A sum of squares for a multi-spin Ising model in a transverse field on a wheel with five spokes

Each site has a spin ½ with Pauli matrices X, Y, Z, and a string is a product of these. Enclose the lowest eigenvalue E₀ of
  (a) H = −Z₁Z₂Z₆ − Z₁Z₅Z₆ − Z₂Z₃Z₆ − Z₃Z₄Z₆ − Z₄Z₅Z₆ − X₁ − X₂ − X₃ − X₄ − X₅ − 2X₆
  (b) H = 4Z₁Z₂Z₆ + 4Z₁Z₅Z₆ + 4Z₂Z₃Z₆ + 4Z₃Z₄Z₆ + 4Z₄Z₅Z₆ − 5X₁ − 5X₂ − 5X₃ − 5X₄ − 5X₅ − 5X₆

Bounds are rounded outwards (lower ones down, upper ones up). Unless stated otherwise, percentages come from the rounded numbers as printed.

(a) Giving each term its own lowest eigenvalue, E₀ ≥ −12. The aim is to write the energy as a constant plus squares A†A, whose means cannot be negative. H is unchanged by the site permutations (1 2 3 4 5) and (1 2)(3 5). Average the ground state over the group that these generate, and write ≃ between operators that then have equal means. Then H ≃ −5Z₁Z₂Z₆ − 5X₁ − 2X₆. In A†A, two strings with real coefficients leave a cross term only if they commute, and a relative factor i reverses that. Take
  A₁ = 8 − 8Z₂Z₃Z₆ − 2Z₄Z₅Z₆ − 8X₆ + 3iZ₂Y₃Z₆ − 3iZ₃Y₄Z₆ − 2iZ₁Z₂Y₆ + 2iZ₂Z₃Y₆ − iZ₁Z₅Y₆ + 2Z₂Z₄ + Z₂Z₃Z₄Z₅
    A₁†A₁ = 228 − 100Z₂Z₃Z₆ − 48Z₄Z₅Z₆ − 160X₆ + 32Z₂Z₄ + 48Z₂Z₃Z₄Z₅ − 48X₃ + 32Z₁Z₃X₆ + 16Z₁Z₂Z₃Z₅X₆ − 32Z₃Z₄Z₆ + 12Z₃X₄Z₅ + 8Z₁Z₂Z₄Z₅X₆ − 24Z₂Z₃Z₄Z₅X₆ + 4Z₁Z₄X₆ − 8Z₂Z₅Z₆ − 48Z₂Y₃Y₆ + 48Z₃Y₄Y₆ − 32Z₁Z₂Z₆ − 16Z₁Z₅Z₆ − 32Z₂Z₄X₆ + 12X₃X₆ + 6X₃Z₄Z₅Z₆ − 12Z₂Z₃X₄Z₆ − 6Z₂X₄Z₅Z₆ − 8Z₁Z₃ + 4Z₂Z₅ − 4Z₁Z₂Z₃Z₅ + 4Z₃Z₅ ≃ 228 − 228Z₁Z₂Z₆ − 160X₆ + 32Z₁Z₃ + 44Z₁Z₂Z₃Z₄ − 48X₁ + 4Z₁Z₃X₆ + 12Z₁X₂Z₃ − 8Z₁Z₃Z₆ + 12X₁X₆ − 6Z₁Z₂X₃Z₆ − 6Z₁X₂Z₄Z₆
  A₂ = 9 − 3Z₁Z₅Z₆ − 9X₁ − 2iY₁Z₂Z₆ − 2Z₁Z₄ + Z₂Z₅ − Z₁Z₂Z₄Z₅
    A₂†A₂ = 181 − 54Z₁Z₅Z₆ − 162X₁ − 38Z₁Z₄ + 22Z₂Z₅ − 22Z₁Z₂Z₄Z₅ − 6X₁Z₂Z₅ + 12Z₄Z₅Z₆ − 42Z₁Z₂Z₆ + 6Z₂Z₄Z₆ + 8X₁Z₂Z₄Z₆ + 4X₁Z₄Z₅Z₆ ≃ 181 − 84Z₁Z₂Z₆ − 162X₁ − 16Z₁Z₃ − 22Z₁Z₂Z₃Z₄ − 6Z₁X₂Z₃ + 6Z₁Z₃Z₆ + 8Z₁X₂Z₄Z₆ + 4Z₁Z₂X₃Z₆
Let W = A₁†A₁ + 2A₂†A₂, and compare it with the energy term by term:
operator | coefficient in W | in 80H
Z₁Z₂Z₆ | −228 + 2·(−84) = −396 | −400
X₁ | −48 + 2·(−162) = −372 | −400
X₆ | −160 | −160
Z₁Z₃ | 32 + 2·(−16) = 0 | 0
Z₁Z₂Z₃Z₄ | 44 + 2·(−22) = 0 | 0
Z₁Z₃X₆ | 4 | 0
Z₁X₂Z₃ | 12 + 2·(−6) = 0 | 0
Z₁Z₃Z₆ | −8 + 2·6 = 4 | 0
X₁X₆ | 12 | 0
Z₁Z₂X₃Z₆ | −6 + 2·4 = 2 | 0
Z₁X₂Z₄Z₆ | −6 + 2·8 = 10 | 0
1 | 228 + 2·181 = 590 | 0
So 80H ≃ W − 590 − 4Z₁Z₂Z₆ − 28X₁ − 4Z₁Z₃X₆ − 4Z₁Z₃Z₆ − 12X₁X₆ − 2Z₁Z₂X₃Z₆ − 10Z₁X₂Z₄Z₆. As ⟨W⟩ ≥ 0 and no string's mean exceeds 1 in size, E₀ ≥ (−590 − 4 − 28 − 4 − 4 − 12 − 2 − 10)/80 = −8.175.

For an upper bound, start from the state with X₁ = X₂ = X₃ = X₄ = X₅ = X₆ = 1. With c = cos θ and s = sin θ, U = exp(iθG/2) has U†PU = cP + i·sPG if P anticommutes with G. Apply U in turn for
  G = Y₂Z₃Z₆, c₁ = 24/25, s₁ = 7/25
  G = Y₁Z₂Z₆, c₂ = 24/25, s₂ = 7/25
  G = Z₁Y₅Z₆, c₃ = 24/25, s₃ = 7/25
  G = Y₄Z₅Z₆, c₄ = 24/25, s₄ = 7/25
Only products of the fixed strings have nonzero means in the starting state, so ⟨Z₁Z₂Z₆⟩ = s₂ = 7/25, ⟨Z₁Z₅Z₆⟩ = s₃ = 7/25, ⟨Z₂Z₃Z₆⟩ = s₁ = 7/25, ⟨Z₃Z₄Z₆⟩ = 0, ⟨Z₄Z₅Z₆⟩ = s₄ = 7/25, ⟨X₁⟩ = c₂c₃ = 576/625, ⟨X₂⟩ = c₁c₂ = 576/625, ⟨X₃⟩ = c₁ = 24/25, ⟨X₄⟩ = c₄ = 24/25, ⟨X₅⟩ = c₃c₄ = 576/625, ⟨X₆⟩ = c₁c₂c₃c₄ = 331776/390625. This gives ⟨H⟩ = −7/25 − 7/25 − 7/25 − 7/25 − 576/625 − 576/625 − 24/25 − 24/25 − 576/625 − 2·(331776/390625) ≤ −7.5034.

Hence −8.175 ≤ E₀ ≤ −7.5034, a gap of 9.0% of the trial energy's depth below the spectrum's mean (at 0). Numerically (uncertified) E₀ ≈ −7.7053, so the lower bound has 70% of the slack. Of the unrounded lower bound's slack in the ground state, in shares rounded to add up, the squares in turn hold 10%, 22%, and the leftover terms 68%.

(b) Term by term, E₀ ≥ −50. Average as before. Then H ≃ 20Z₁Z₂Z₆ − 25X₁ − 5X₆. Take
  A₁ = 6X₂ − 6X₆ + 2iZ₃Z₄Y₆ + 3iZ₄Z₅Y₆
    A₁†A₁ = 85 − 72X₂X₆ + 24Z₃Z₄Z₆ + 36Z₄Z₅Z₆ + 12Z₃Z₅ ≃ 85 − 72X₁X₆ + 60Z₁Z₂Z₆ + 12Z₁Z₃
  A₂ = 10 + 5Z₂Z₃Z₆ + 2Z₃Z₄Z₆ − 6X₃ − 2X₆ − 2iY₂Z₃Z₆
    A₂†A₂ = 173 + 100Z₂Z₃Z₆ + 40Z₃Z₄Z₆ − 120X₃ − 40X₆ + 20Z₂Z₄ − 20X₂ + 24X₃X₆ + 24Y₂Y₃Z₆ + 8Y₂Z₃Y₆ ≃ 173 + 140Z₁Z₂Z₆ − 140X₁ − 40X₆ + 20Z₁Z₃ + 24X₁X₆ + 24Y₁Y₂Z₆ + 8Y₁Z₂Y₆
  A₃ = 6 − 6X₅ + 3iY₁Z₅Z₆ + iZ₄Z₅Y₆ − 3Z₂Z₅
    A₃†A₃ = 91 − 72X₅ − 36Z₂Z₅ − 36Y₁Y₅Z₆ − 12Z₄Y₅Y₆ ≃ 91 − 72X₁ − 36Z₁Z₃ − 36Y₁Y₂Z₆ − 12Y₁Z₂Y₆
Let W = A₁†A₁ + 3A₂†A₂ + 2A₃†A₃:
operator | in W | in 24H
Z₁Z₂Z₆ | 60 + 3·140 = 480 | 480
X₁ | 3·(−140) + 2·(−72) = −564 | −600
X₆ | 3·(−40) = −120 | −120
X₁X₆ | −72 + 3·24 = 0 | 0
Z₁Z₃ | 12 + 3·20 + 2·(−36) = 0 | 0
Y₁Y₂Z₆ | 3·24 + 2·(−36) = 0 | 0
Y₁Z₂Y₆ | 3·8 + 2·(−12) = 0 | 0
1 | 85 + 3·173 + 2·91 = 786 | 0
So 24H ≃ W − 786 − 36X₁. Thus E₀ ≥ (−786 − 36)/24 = −137/4 = −34.25.

For an upper bound, start from the state with X₁ = X₂ = X₃ = X₄ = X₅ = X₆ = 1. Apply U in turn for
  G = Y₂Z₃Z₆, c₁ = 24/25, s₁ = −7/25
  G = Y₁Z₂Z₆, c₂ = 24/25, s₂ = −7/25
  G = Z₁Y₅Z₆, c₃ = 24/25, s₃ = −7/25
  G = Y₄Z₅Z₆, c₄ = 24/25, s₄ = −7/25
Then ⟨Z₁Z₂Z₆⟩ = s₂ = −7/25, ⟨Z₁Z₅Z₆⟩ = s₃ = −7/25, ⟨Z₂Z₃Z₆⟩ = s₁ = −7/25, ⟨Z₃Z₄Z₆⟩ = 0, ⟨Z₄Z₅Z₆⟩ = s₄ = −7/25, ⟨X₁⟩ = c₂c₃ = 576/625, ⟨X₂⟩ = c₁c₂ = 576/625, ⟨X₃⟩ = c₁ = 24/25, ⟨X₄⟩ = c₄ = 24/25, ⟨X₅⟩ = c₃c₄ = 576/625, ⟨X₆⟩ = c₁c₂c₃c₄ = 331776/390625. This gives ⟨H⟩ = 4·(−7/25) + 4·(−7/25) + 4·(−7/25) + 4·(−7/25) − 5·(576/625) − 5·(576/625) − 5·(24/25) − 5·(24/25) − 5·(576/625) − 5·(331776/390625) ≤ −32.1507.

Hence −34.25 ≤ E₀ ≤ −32.1507, a gap of 6.5% of the trial energy's depth below the spectrum's mean (at 0). Numerically E₀ ≈ −32.8778, so the lower bound has 65% of the slack. The squares hold 18%, 20%, 51%, and the leftover terms 11%.